Landau levels with both Rashba and Dresselhaus coupling

An electron in the continuum plane has H = ½π² + 0.4(σ_xπ_y − σ_yπ_x) + 0.3(σ_xπ_x − σ_yπ_y) − 0.125σ_z, with π = p + 0.25(−y, x) for a field B = 0.5, Pauli matrices σ and ħ = m = e = 1. With n the Landau index, the parity (−1)ⁿσ_z is conserved. Enclose E, the third Landau level of parity +1.

Bounds, including intermediate ones, are rounded outwards (lower ones down, upper ones up). Relative gaps and percentages come from the printed numbers.

The state (n, σ_z) has energy ½(n + ½) − 0.125σ_z. The Rashba term joins (n, ↑) to (n + 1, ↓), with the squared element 2·0.5·0.4²(n + 1) = 0.16(n + 1). The Dresselhaus term joins (n, ↓) to (n + 1, ↑), with 0.09(n + 1). The sector is a chain with energies aᵢ and bonds bᵢ from i to i + 1:
i | n, spin | aᵢ | bᵢ²
0 | 0, ↑ | 0.125 | 0.16
1 | 1, ↓ | 0.875 | 0.18
2 | 2, ↑ | 1.125 | 0.48
3 | 3, ↓ | 1.875 | 0.36
4 | 4, ↑ | 2.125 | 0.8
5 | 5, ↓ | 2.875 | 0.54
6 | 6, ↑ | 3.125 | 1.12
7 | 7, ↓ | 3.875 | 0.72
8 | 8, ↑ | 4.125 | 1.44
9 | 9, ↓ | 4.875 | 0.9
10 | 10, ↑ | 5.125 | 1.76
11 | 11, ↓ | 5.875 | 1.08

Cutting the chain gives upper bounds. For lower bounds, Cauchy–Schwarz trades each bond b of the tail for shifts −w and −b²/w of its two sites. If the tail then stays above ε, there are at most as many levels below ε as negative pivots dᵢ = aᵢ − ε − bᵢ²/dᵢ₊₁.

Keep 5 sites, with w alternating between 0.56 and 0.37 from b₄ on. Site 5 becomes 2.875 − 0.37 − 0.8/0.56 ≥ 1.076, and site 6 becomes 3.125 − 0.56 − 0.54/0.37 ≥ 1.105. Every two sites these rise by 0.43 and 0.51. At ε = 1.071:
  d₄ = 1.054 − 0.56 ≈ 0.494
  d₃ = 0.804 − 0.36/0.494 ≈ 0.075255
  d₂ = 0.054 − 0.48/0.075255 ≈ −6.324
  d₁ = −0.196 + 0.18/6.324 ≈ −0.16754
  d₀ = −0.946 + 0.16/0.16754 ≈ 0.0090
With two negative pivots, E ≥ 1.071. The plain cut at ε = 1.157 has
  d₄ = 0.968
  d₃ = 0.718 − 0.36/0.968 ≈ 0.3461
  d₂ = −0.032 − 0.48/0.3461 ≈ −1.4189
  d₁ = −0.282 + 0.18/1.4189 ≈ −0.15514
  d₀ = −1.032 + 0.16/0.15514 ≈ −0.00067
With three negative pivots, E ≤ 1.157.

Keep 10 sites, with w alternating between 0.25 and 0.39 from b₉ on. Site 10 becomes 5.125 − 0.39 − 0.9/0.25 ≥ 1.1350000, and site 11 becomes 5.875 − 0.25 − 1.76/0.39 ≥ 1.1121794. Every two sites these rise by 0.28 and 0.18. At ε = 1.0752547:
  d₉ = 3.7997453 − 0.25 ≈ 3.5497453
  d₈ = 3.0497453 − 1.44/3.5497453 ≈ 2.64408239
  d₇ = 2.7997453 − 0.72/2.64408239 ≈ 2.527439111
  d₆ = 2.0497453 − 1.12/2.527439111 ≈ 1.6066090064
  d₅ = 1.7997453 − 0.54/1.6066090064 ≈ 1.4636336525
  d₄ = 1.0497453 − 0.8/1.4636336525 ≈ 0.5031604366
  d₃ = 0.7997453 − 0.36/0.5031604366 ≈ 0.0842677429
  d₂ = 0.0497453 − 0.48/0.0842677429 ≈ −5.64638448
  d₁ = −0.2002547 + 0.18/5.64638448 ≈ −0.1683758932
  d₀ = −0.9502547 + 0.16/0.1683758932 ≈ 0.000000096
With two negative pivots, E ≥ 1.0752547. The plain cut at ε = 1.0752633 has
  d₉ = 3.7997367
  d₈ = 3.0497367 − 1.44/3.7997367 ≈ 2.67076307
  d₇ = 2.7997367 − 0.72/2.67076307 ≈ 2.530150825
  d₆ = 2.0497367 − 1.12/2.530150825 ≈ 1.607075342
  d₅ = 1.7997367 − 0.54/1.607075342 ≈ 1.463722584
  d₄ = 1.0497367 − 0.8/1.463722584 ≈ 0.50318505
  d₃ = 0.7997367 − 0.36/0.50318505 ≈ 0.0842941
  d₂ = 0.0497367 − 0.48/0.0842941 ≈ −5.64461
  d₁ = −0.2002633 + 0.18/5.64461 ≈ −0.16837447
  d₀ = −0.9502633 + 0.16/0.16837447 ≈ −0.00000047
With three negative pivots, E ≤ 1.0752633.

In exact arithmetic, with gaps relative to the cyclotron energy 0.5:
sites | first w | lower | upper | relative gap | seconds
3 | 0.76 | 0.69 | 1.49 | 1.6 | 0.03
4 | 0.74 | 0.95 | 1.24 | 0.58 | 0.03
5 | 0.56 | 1.071 | 1.157 | 0.17 | 0.03
6 | 0.34 | 1.074 | 1.098 | 0.048 | 0.04
8 | 0.28 | 1.07523 | 1.07601 | 0.0016 | 0.04
10 | 0.25 | 1.0752547 | 1.0752633 | 1.7e-5 | 0.04
12 | 0.24 | 1.075254868 | 1.075254916 | 9.6e-8 | 0.04

The eigenstate's weights on sites 0 to 9 are about 0.07507, 0.42364, 0.00239, 0.16168, 0.22990, 0.08585, 0.01796, 0.00315, 3.2e-4 and 3.7e-5 (uncertified). They give ⟨σ_z⟩ ≈ −0.349. Second-order perturbation theory from site 2 gives 1.125 + 0.18/0.25 − 0.48/0.75 ≈ 1.205, which is above the best upper bound by 26% of 0.5.

The first three levels of each parity:
parity | level | lower | upper
+1 | 1 | −0.08369 | −0.08368
+1 | 2 | 0.48034 | 0.48035
+1 | 3 | 1.07525 | 1.07526
−1 | 1 | 0.05486 | 0.05487
−1 | 2 | 0.52616 | 0.52617
−1 | 3 | 0.93198 | 0.93199
The ground level has parity +1, and the first gap lies between 0.13854 and 0.13856, against 0.25 without spin–orbit coupling.